Quantum Max Cut on a graph with 9 vertices and 12 edges

On 9 qubits, hᵢⱼ = (1 − SWAPᵢⱼ)/2 projects on a singlet. Bound the top eigenvalue λ of Σ hᵢⱼ over the 12 edges 1–2, 1–5, 2–3, 2–4, 3–4, 4–5, 5–6, 5–8, 6–7, 7–8, 7–9, 8–9.

Bounds are rounded outwards (lower ones down, upper ones up). Percentages come from the printed bounds, and the share of λ that the matching achieves is rounded down.

Any state's score bounds λ from below. A maximum cut, {1,3,4,6,8,9} | {2,5,7}, misses 3–4, 8–9, and scores 10/2 as a product state. Singlets on the matching 1–5, 2–4, 6–7, 8–9 leave 1/4 on the other edges, and score 4 + 8/4 = 6.

From above, a star of d edges has Σh ≤ (d+1)/2, so the positive parts of 2⟨h⟩ − 1 form a fractional matching. Its dual, yᵢ + yⱼ ≥ 1 with y = 1/2 on every vertex, gives λ ≤ (12 + 4.5)/2 = 8.25.

Squares of Hermitian operators are nonnegative, and expand by h² = h and {hᵢⱼ, hᵢₖ} = (hᵢⱼ + hᵢₖ − hⱼₖ)/2. Images are under (1 6)(2 7)(3 9)(4 8).
  (8 − 7h₁₂ − 3h₁₅)² = 64 − 52.5h₁₂ − 28.5h₁₅ − 10.5h₂₅, weight 4, 2 images
  (9 − 2(h₁₅ + h₅₆) − 5(h₄₅ + h₅₈))² = 81 − 20(h₁₅ + h₅₆) − 42.5(h₄₅ + h₅₈) − 5(h₁₄ + h₁₈ + h₄₆ + h₆₈) − 2h₁₆ − 12.5h₄₈, weight 5
  (3 − 2(h₂₃ + h₂₄ + h₃₄))² = 9 − 6(h₂₃ + h₂₄ + h₃₄), weight 36, 2 images
The weighted sum is ≥ 0, with constant 2×4×64 + 5×81 + 2×36×9 = 1565. Dropping non-edges, each coefficient of −h should reach 216:
  1–2, 6–7: 4×52.5 = 210, short by 6 each
  1–5, 5–6: 4×28.5 + 5×20 = 214, short by 2 each
  2–3, 7–9: 36×6 = 216
  2–4, 7–8: 36×6 = 216
  3–4, 8–9: 36×6 = 216
  4–5, 5–8: 5×42.5 = 212.5, short by 3.5 each
Since h ≤ 1, λ ≤ (1565 + 23)/216 < 7.3519.

Diagonalization certifies 6.86244 ≤ λ ≤ 6.86245. Measured from the lower end, the stars are 20% off and these squares 7.1%. At level k of a hierarchy, a semidefinite program finds the best sum of squares of degree-k polynomials in Paulis or swaps:
  Pauli level 1 (20 moments): λ ≤ 9.5565, 39% off
  swap level 1 (218 moments): λ ≤ 6.9699, 1.6% off
  Pauli level 2 (218 moments, 0.2 s): λ ≤ 6.9121, 0.72% off
  swap level 1 plus products of two edges (542 moments, 0.8 s): λ ≤ 6.86245, <0.001% off

Uncertified ⟨h⟩ at swap level 1 (in brackets, the top eigenstate), for one edge of each symmetry class: 0.88 (0.88) on 1–2, 0.54 (0.53) on 1–5, 0.26 (0.22) on 2–3, 0.47 (0.50) on 2–4, 0.71 (0.69) on 3–4, 0.63 (0.61) on 4–5. The relaxation puts 12.060 on the 36 pairs within {1…9}, where a total spin ≥ 1/2 allows (9 − 1)(9 + 3)/8 = 12. That constraint alone gives 6.9687, closing 1% of the gap.

Total spin 9/2 scores 0. For each lower total spin S, the top eigenvalue, and its bound from swap level 1 with ⟨hS²⟩ = S(S+1)⟨h⟩ imposed:
  S = 7/2, irrep [8,1], dimension 9 − 1 = 8: x/2 ≈ 2.850, where x³ − 11x² + 36x − 33 = 0; bound 2.850
  S = 5/2, irrep [7,2], dimension 36 − 9 = 27: 4.854; bound 4.983
  S = 3/2, irrep [6,3], dimension 84 − 36 = 48: 6.460; bound 6.537
  S = 1/2, irrep [5,4], dimension 126 − 84 = 42: 6.862; bound 6.962
Only S = 1/2 has a bound reaching λ.

By the printed squares alone, the matching achieves 6/7.3519 ≥ 81.6% of λ.